Bounds without integrals for a quadratic-plus-quartic potential on the line

(a) A particle on the line has H = −d²/dx² + V with V = x⁴/4 + 2x² (ħ²/2m = 1). E₀ is its lowest energy among odd states. Enclose E₀ between the extremes of local energies.
(b) As in (a), with V = x⁴ + 2x².
(c) As in (a), with V = 4x⁴ + 2x².

(a) Writing ψ = xf(|x|) makes f a radial function in 3 dimensions, with ∇²f = f″ + 2f′/x and weight x². Below, x stands for |x|.

The positive function φ = exp(−∫W dx) has the local energy U = Hφ/φ = V + div W − W², where div W = W′ + 2W/x. Barta's inequality gives E₀ ≥ inf U. If φ has finite energy, its energy is an average of U, so E₀ ≤ sup U too.

With W = bx² + ax, U = (1/4 − b²)x⁴ − 2abx³ + (2 − a²)x² + 4bx + 3a, and inf U is largest near a = 1.52 and b = 0.0860. For W = 2x²/25 + 38x/25,
  div W = 8x/25 + 114/25 and W² = 4x⁴/625 + 152x³/625 + 1444x²/625
  U = 609x⁴/2500 − 152x³/625 − 194x²/625 + 8x/25 + 114/25
  U − 114/25 = (609/2500)x²(x − 1)² + (61/250)x(x − 277/244)² + 1351x/244000 ≥ 0
so E₀ ≥ 114/25 = 4.56.

The same form can make sup U small instead. For W = x²/2 + 5x/4,
  div W = 2x + 15/4 and W² = x⁴/4 + 5x³/4 + 25x²/16
  U = −5x³/4 + 7x²/16 + 2x + 15/4
  5 − U = 5x³/4 − 7x²/16 − 2x + 5/4 = (x − 5/6)²(5x/4 + 71/240) + (27/20)(x − 95/108)² ≥ 0
so E₀ ≤ 5. Here φ = e^(−x³/6 − 5x²/8) decays.

So 4.56 ≤ E₀ ≤ 5.00, a gap of 9.5% of the height above the bottom of the well. Numerically (uncertified) E₀ ≈ 4.633. On the same scale the lower bound misses it by 1.6%, and the upper by 7.9%.

(b) With W = bx² + ax, U = (1 − b²)x⁴ − 2abx³ + (2 − a²)x² + 4bx + 3a, and inf U is largest near a = 1.75 and b = 0.250. For W = x²/4 + 7x/4,
  div W = x + 21/4 and W² = x⁴/16 + 7x³/8 + 49x²/16
  U = 15x⁴/16 − 7x³/8 − 17x²/16 + x + 21/4
  U − 21/4 = 15x⁴/16 − 7x³/8 − 17x²/16 + x = x(x − 1)²(15x/16 + 1) ≥ 0
so E₀ ≥ 21/4 = 5.25.

The same form can make sup U small instead. For W = x² + x,
  div W = 4x + 3 and W² = x⁴ + 2x³ + x²
  U = −2x³ + x² + 4x + 3
  6 − U = 2x³ − x² − 4x + 3 = (x − 1)²(2x + 3) ≥ 0
so E₀ ≤ 6. Here φ = e^(−x³/3 − x²/2) decays.

With W = kx² + bx + a, U = (1 − k²)x⁴ − 2bkx³ + (−2ak − b² + 2)x² + (4k − 2ab)x + 3b − a² + 2a/x, and inf U is largest near a = 0.103, b = 1.42 and k = 0.514. For W = x²/2 + 43x/30 + 1/10,
  div W = 2x + 43/10 + 1/(5x) and W² = x⁴/4 + 43x³/30 + 1939x²/900 + 43x/150 + 1/100
  U = 3x⁴/4 − 43x³/30 − 139x²/900 + 257x/150 + 429/100 + 1/(5x)
  x(U − 2679/500) = 3x⁵/4 − 43x⁴/30 − 139x³/900 + 257x²/150 − 267x/250 + 1/5 = (x − 11/10)²[(3/4)x(x − 1/2)² + (29/30)(x − 2/5)² + x/1800 + 2/225] + x/120000 + 59/28125 ≥ 0
so E₀ ≥ 2679/500 = 5.358.

So 5.358 ≤ E₀ ≤ 6.000, a gap of 12% of the height above the bottom of the well. Numerically (uncertified) E₀ ≈ 5.4098. On the same scale the lower bounds 5.250 and 5.358 miss it by 3.0% and 0.96%, and the upper by 11%.

(c) With W = bx² + ax, U = (4 − b²)x⁴ − 2abx³ + (2 − a²)x² + 4bx + 3a, and inf U is largest near a = 2.27 and b = 0.608. For W = x²/2 + 9x/4,
  div W = 2x + 27/4 and W² = x⁴/4 + 9x³/4 + 81x²/16
  U = 15x⁴/4 − 9x³/4 − 49x²/16 + 2x + 27/4
  U − 27/4 = 15x⁴/4 − 9x³/4 − 49x²/16 + 2x = x(x − 3/4)²(15x/4 + 1031/320) + (49/320)x(x − 31/28)² ≥ 0
so E₀ ≥ 27/4 = 6.75.

The same form can make sup U small instead. For W = 2x² + 3x/2,
  div W = 8x + 9/2 and W² = 4x⁴ + 6x³ + 9x²/4
  U = −6x³ − x²/4 + 8x + 9/2
  8 − U = 6x³ + x²/4 − 8x + 7/2 = (x − 2/3)²(6x + 31/4) + (1/2)(x − 1/3)² ≥ 0
so E₀ ≤ 8. Here φ = e^(−2x³/3 − 3x²/4) decays.

With W = kx² + bx + a, U = (4 − k²)x⁴ − 2bkx³ + (−2ak − b² + 2)x² + (4k − 2ab)x + 3b − a² + 2a/x, and inf U is largest near a = 0.170, b = 1.61 and k = 1.22. For W = 5x²/4 + 31x/20 + 1/5,
  div W = 5x + 93/20 + 2/(5x) and W² = 25x⁴/16 + 31x³/8 + 1161x²/400 + 31x/50 + 1/25
  U = 39x⁴/16 − 31x³/8 − 361x²/400 + 219x/50 + 461/100 + 2/(5x)
  x(U − 351/50) = 39x⁵/16 − 31x⁴/8 − 361x³/400 + 219x²/50 − 241x/100 + 2/5 = (x − 2/5)²[(x − 1)²(39x/16 + 19/20) + 2(x − 337/400)² + 531/16000] + (12/625)(x − 9/10)² ≥ 0
so E₀ ≥ 351/50 = 7.02.

So 7.02 ≤ E₀ ≤ 8.00, a gap of 14% of the height above the bottom of the well. Numerically (uncertified) E₀ ≈ 7.114. On the same scale the lower bounds 6.75 and 7.02 miss it by 5.1% and 1.3%, and the upper by 12%.